Electrons at fillings 1/5, 1/3 and 1/2 of the n = 3 Landau level, with bare Coulomb repulsion

Spin-polarized electrons on the infinite plane are confined to the n = 3 Landau level, with ν particles per flux quantum. Lengths are in magnetic lengths ℓ, and energies in e²/ℓ. The pair potential is v(r) = 1/r, with transform v̂(k) = 2π/k. The level's form factor is F = 1 − (3/2)x + (3/8)x² − (1/48)x³, with x = k². We bound ε, the least interaction energy per particle less the uniform mean field, in this projected model.

Bounds are rounded outwards: lower ones and their terms down, and upper ones (the trial states' energies) up. Gaps and percentages come from the printed numbers.

The guiding centres Rⱼ have a structure factor s = ⟨|Σⱼ exp(ik·Rⱼ)|²⟩/N ≥ 0, averaged over angles and without the mean density's peak. Write x = k² and [f] = ∫s f exp(−x/2) dx. A particle has on average aₘ = 2ν − 2(−1)ᵐ + [Lₘ] ≥ 0 partners of relative angular momentum m, with Laguerre's Lₘ(x). The statistics make aₘ = 0 for even m. With U = (1 − (3/2)x + (3/8)x² − (1/48)x³)²/(2√x), ε = ε₀ + [U]/2, where ε₀ = −½∫U exp(−x/2) dx = −0.35984, rounded down. Since s ≥ 0, any W ≤ U has [W] ≤ [U]. A certificate is a W whose moment the constraints bound from below. Interval arithmetic proves each inequality for all x > 0.

Those are the pair constraints. For three-fermion operators O, ⟨O†O + OO†⟩ ≥ 0 gives matrix conditions on the same unknowns. T2 is for a pair with odd m and a hole with angular momentum j about it, up to some m + j. Its diagonal is aₘ/4 + [ψ] ≥ 1, where ψ = 2(i!/(i + l)!) xˡ Lᵢ⁽ˡ⁾(x)² exp(−x/2), i = min(m, j) and l = |m − j|. T1 is for three particles, up to some total angular momentum, and starts with 3a₁ + a₃ ≥ 16 − 16/(3ν).

ν = 1/5.
W = 0.0674L₀ + 0.0299L₂ + 0.0076L₃ + 0.0327L₄ + 0.0172L₅ + 0.0482L₆ + 0.01L₇ = 0.213 − 0.6586x + 1.3539x²/2 − 1.6244x³/6 + 1.1917x⁴/24 − 0.5164x⁵/120 + 0.1182x⁶/720 − 0.01x⁷/5040 ≤ U

x | 0.5 | 0.9 | 2 | 4.1 | 7 | 9.9 | 15
U | 0.0823 | 0.0020 | 0.1571 | 0.0197 | 0.5651 | 1.149 | 7.141
W | 0.0221 | 0.0013 | 0.1047 | 0.0196 | 0.4854 | 1.148 | 5.775

So [W] = 0.2868 − 0.426ν + 0.0076a₃ + 0.0172a₅ + 0.01a₇, and ε ≥ −0.35984 + 0.10080 = −0.25904.

ν = 1/3. Use T2 for m = 3 and j = 0, with ψ = (1/3)x³ exp(−x/2). The optimum with pair constraints alone violates it, with a₃/4 + [ψ] = 0.664.
W = 0.0484L₀ + 0.0289L₂ + 0.000425L₃ + 0.0235L₄ + 0.0079L₅ + 0.0421L₆ + 0.0067L₇ + 0.0017ψ = 0.157925 − 0.492075x + 1.022375x²/2 − 1.249925x³/6 + 0.929x⁴/24 − 0.4012x⁵/120 + 0.089x⁶/720 − 0.0067x⁷/5040 + 0.0017ψ ≤ U

x | 0.5 | 0.8 | 2 | 4.8 | 7 | 10.9 | 15
U | 0.0823 | 0.0005 | 0.1571 | 0.0042 | 0.5651 | 0.7491 | 7.141
W | 0.0160 | −0.0002 | 0.0737 | 0.0036 | 0.5087 | 0.7435 | 6.351

So [W] = 0.25745 − 0.31585ν + 0.0079a₅ + 0.0067a₇ + 0.0017(a₃/4 + [ψ] − 1), and ε ≥ −0.35984 + 0.07608 = −0.28376.

ν = 1/2. Use T2 for m = 5 and j = 1, with ψ = (1/60)x⁴(5 − x)² exp(−x/2). The optimum with pair constraints alone violates it, with a₅/4 + [ψ] = 0.376.
W = 0.0385L₀ + 0.0253L₂ + 0.0192L₄ + 0.002325L₅ + 0.0385L₆ + 0.005L₇ + 0.0093ψ = 0.128825 − 0.405025x + 0.84625x²/2 − 1.04505x³/6 + 0.783325x⁴/24 − 0.338325x⁵/120 + 0.0735x⁶/720 − 0.005x⁷/5040 + 0.0093ψ ≤ U

x | 0.5 | 0.8 | 2 | 4.9 | 7 | 11.3 | 15
U | 0.0823 | 0.0005 | 0.1571 | 0.0093 | 0.5651 | 0.5220 | 7.141
W | 0.0124 | −0.0004 | 0.0645 | 0.0091 | 0.5026 | 0.5216 | 6.503

So [W] = 0.23765 − 0.25765ν + 0.005a₇ + 0.0093(a₅/4 + [ψ] − 1), and ε ≥ −0.35984 + 0.05441 = −0.30543.

Upper bounds come from Hartree–Fock states. Uniform occupation gives νε₀, and each density wave adds its direct energy less its exchange.

State | ν = 1/5 | ν = 1/3 | ν = 1/2
uniform occupation | −0.0719 | −0.1199 | −0.1799
stripes | −0.2122 (period 7) | −0.2485 (period 7.1) | −0.2799 (period 7.2)
triangular Wigner crystal | −0.2098 | −0.2240 | −0.2666
triangular crystal of 2-particle bubbles | −0.2316 | −0.2420 | −0.2580
triangular crystal of 3-particle bubbles | −0.2053 | −0.2566 | −0.2703
triangular crystal of 4-particle bubbles | −0.1595 | −0.2497 | −0.2774
triangular crystal of 5-particle bubbles | – | −0.2299 | −0.2766

Optimized lower bounds follow, first from the pair constraints up to a given m, and last with one group of them left out.

Constraints | ν = 1/5 | ν = 1/3 | ν = 1/2 | Time
s ≥ 0 alone | −0.3599 | −0.3599 | −0.3599 | –
m ≤ 1 | −0.3599 | −0.3599 | −0.3599 | 0.05 s
m ≤ 3 | −0.3599 | −0.3599 | −0.3599 | 0.05 s
m ≤ 5 | −0.3599 | −0.3599 | −0.3599 | 0.06 s
m ≤ 7 | −0.2590 | −0.2835 | −0.3080 | 0.2 s
m ≤ 11 | −0.2487 | −0.2817 | −0.3076 | 0.1 s
m ≤ 15 | −0.2485 | −0.2816 | −0.3075 | 0.2 s
m ≤ 19 | −0.2484 | −0.2815 | −0.3074 | 0.1 s
pairs and T1 to 15 | −0.2484 | −0.2815 | −0.2962 | 0.2 s
pairs and T2 to 4 | −0.2484 | −0.2808 | −0.3074 | 0.2 s
pairs and T2 to 10 | −0.2482 | −0.2751 | −0.2970 | 0.3 s
pairs and T1 to 15 and T2 to 16 | −0.2476 | −0.2736 | −0.2943 | 1.4 s
m ≤ 19 without the statistics' zeros | −0.2486 | −0.2818 | −0.3079 | –
m ≤ 19 without aₘ ≥ 0 | −0.2762 | −0.2902 | −0.3076 | –

With gaps relative to the best trial state's gain over uniform occupation:
At ν = 1/5, −0.2476 ≤ ε ≤ −0.2316 (10%); T1 and T2 close 4.8% of the gap that pairs leave.
At ν = 1/3, −0.2736 ≤ ε ≤ −0.2566 (12%); T1 and T2 close 32% of the gap that pairs leave.
At ν = 1/2, −0.2943 ≤ ε ≤ −0.2799 (14%); T1 and T2 close 48% of the gap that pairs leave.

The first amplitudes at the relaxations' optima are uncertified, and 0 means under 0.0005.

m | 1 | 3 | 5 | 7
pseudopotential Vₘ | 0.325 | 0.288 | 0.264 | 0.226
ν = 1/5: aₘ with pair constraints | 0.68 | 0 | 0 | 0
with T1 and T2 | 0.68 | 0 | 0 | 0
in the best trial state | 1.00 | 0.005 | 0.04 | 0.20
ν = 1/3: aₘ with pair constraints | 2.00 | 0 | 0 | 0
with T1 and T2 | 1.55 | 0.60 | 0.17 | 0
in the best trial state | 1.51 | 0.60 | 0.45 | 0.94
ν = 1/2: aₘ with pair constraints | 1.70 | 2.80 | 0.12 | 0
with T1 and T2 | 2.07 | 1.55 | 1.25 | 0.92
in the best trial state | 2.23 | 1.44 | 1.34 | 1.63